Pairing of 16 active spin-½ fermions in momentum shells of a periodic cube: quasi-spin bounds

Above one frozen level, the model keeps five levels at ε = 0, 1, 2, 3, 4 (in model units), with room for Ω = 6, 12, 8, 6, 24 time-reversed pairs. All 16 spin-½ fermions are paired (seniority 0). With p_j pairs in level j, and S₊ = Σ S_j₊ creating a pair in any state,
H = 2 p₂ + 4 p₃ + 6 p₄ + 8 p₅ − G S₊S₋, G = 0.04.
Bound the lowest energy E in this sector.

Bounds are rounded outwards (lower ones down, upper ones up), and the terms that go into them to the safe side. Gaps come from the printed numbers, unless stated otherwise.

The levels are quasi-spins 3, 6, 4, 3, 12, with S_j₊S_j₋ = p_j(Ω_j − p_j + 1). The Fermi sea p = (6, 2, 0, 0, 0) gives E ≤ 4 − 0.04·(6·1 + 2·11) = 2.88. The total quasi-spin is ≤ 28, so its Casimir gives S₊S₋ ≤ 8·49 = 392 and E ≥ 4 − 0.04·392 = −11.68. The state φ that attains 392 fills each level to 1/7, and has energy (1/7)·284 − 15.68 ≤ 24.892.

Schur complement. The state φ draws 8 of 56 places without replacement, so its energy variance is (8·48/55)·[1928/56 − (284/56)²] ≤ 60.806. Orthogonal to φ the quasi-spin is ≤ 27, so S₊S₋ ≤ 7·48 and H ≥ 4 − 0.04·336 = −9.44. With φ's energy rounded down, the lower root of (24.8914 − E)(−9.44 − E) = 60.806 gives E ≥ −11.129.

Two-level pieces. Write H as a sum of four pieces, each with one step of the spectrum and a share of G, so that E is at least the sum of their minima. With q pairs above level k, a piece is tridiagonal in q, for two quasi-spins that Perron–Frobenius makes maximal.
k | piece | quasi-spins | q | lowest ≥
1 | 2 q − 0.0212 S₊S₋ | 3, 25 | 2 to 8 | 1.3785
2 | 2 q − 0.0156 S₊S₋ | 9, 19 | 0 to 8 | −1.9087
3 | 2 q − 0.0028 S₊S₋ | 13, 15 | 0 to 8 | −0.4440
4 | 2 q − 0.0004 S₊S₋ | 16, 12 | 0 to 8 | −0.0804
Piece 1 has diagonal (1.7952, 2.7352, 3.76, 4.8696, 6.064, 7.3432, 8.7072) and off-diagonal −0.0212·(√864, √1880, √2760, √3240, √3080, √2064). Shifted by −1.3785, its pivots are 0.417, 0.425, 0.393, 0.331, 0.285, 1.11, 6.5 > 0.
Summing all four, E ≥ −1.055.

Cauchy–Schwarz. With weights w = 0.25, 0.45, 0.11, 0.05, 0.14 of sum 1, S₊S₋ ≤ Σ S_j₊S_j₋/w_j, so H ≥ Σ f_j(p_j) with convex f_j:
f₁ = −(0.04/0.25) p(7 − p), increments −0.960, −0.640, −0.320, 0, 0.320, 0.640
f₂ = 2 p − (0.04/0.45) p(13 − p), increments 0.933, 1.111, 1.289, 1.467, …, 2.889
f₃ = 4 p − (0.04/0.11) p(9 − p), increments 1.091, 1.818, 2.545, 3.273, 4.000, 4.727, 5.455, 6.182
f₄ = 6 p − (0.04/0.05) p(7 − p), increments 1.200, 2.800, 4.400, 6.000, 7.600, 9.200
f₅ = 8 p − (0.04/0.14) p(25 − p), increments 1.143, 1.714, 2.286, 2.857, …, 14.286
The 8 smallest increments end at 1.091 (next: 1.111) and give p = (6, 1, 1, 0, 0), so E ≥ −0.96 + 0.9333 + 1.0909 + 0 + 0 ≥ 1.064.

Pair vibrations (RPA). Close the lowest level, with six pairs and energy 0. Let b = S_j₋/√Ω_j above and S_j₊/√Ω_j below. Then b†b is at most the number of excitations and [b, b†] ≤ 1, so Bogoliubov's sum of squares for true bosons, if stable, still bounds H from below. The modes solve
6/z + 12/(2 − z) + 8/(4 − z) + 6/(6 − z) + 24/(8 − z) = 1/0.04.
At z = 0.9567 the left side is at most 6.2716 + 11.5020 + 2.6288 + 1.1897 + 3.4075 < 1/0.04, so this chemical potential is stable, and the root below that is ≤ 0.6343. Its shift from the closed level gives the zero-point energy, and the two extra pairs count at the chemical potential, so E ≥ 0 + 2·0.9567 − (0.6343 − 0) ≥ 1.279.

The projected BCS state (S₁₊ + 0.13 S₂₊ + 0.04 S₃₊ + 0.023 S₄₊ + 0.016 S₅₊)⁸|0⟩/8! has a squared norm of about 0.0338, the t⁸ coefficient of (1 + t)⁶ (1 + 0.0169 t)¹² (1 + 0.0016 t)⁸ (1 + 0.000529 t)⁶ (1 + 0.000256 t)²⁴. It has ⟨p⟩ ≈ 5.66, 2.08, 0.146, 0.0365, 0.0709 and, from unrounded values, Σ 2ε_j⟨p_j⟩ ≤ 5.53599 and ⟨S₊S₋⟩ ≥ 88.60563, so E ≤ 5.53599 − 0.04·88.60563 ≤ 1.9918. Barta's least and greatest local energies Hψ/ψ for a converged ψ > 0 (485 components, 20 ms) give 1.9602 ≤ E ≤ 1.9603, with ⟨p⟩ ≈ 5.66, 2.09, 0.139, 0.0362, 0.0728. That upper bound is a gain of 0.9197 on the sea, of which this projected state misses 3.4%.

The column G = 0.04 gives the gap from each lower bound above to 1.9603, as a share of that gain. The other two use their own gains, and retuned, unrounded bounds.
method | G = 0.01 | G = 0.04 | G = 0.16 | time
Casimir | 9596% | 1483% | 102% | <1 ms
Schur | 12408% | 1423% | 78% | <1 ms
two-level pieces | 1865% | 328% | 11% | 90 ms
Cauchy–Schwarz | 647% | 97% | 16% | 70 ms
bosons | 66% | 74% | 35% | 0.1 s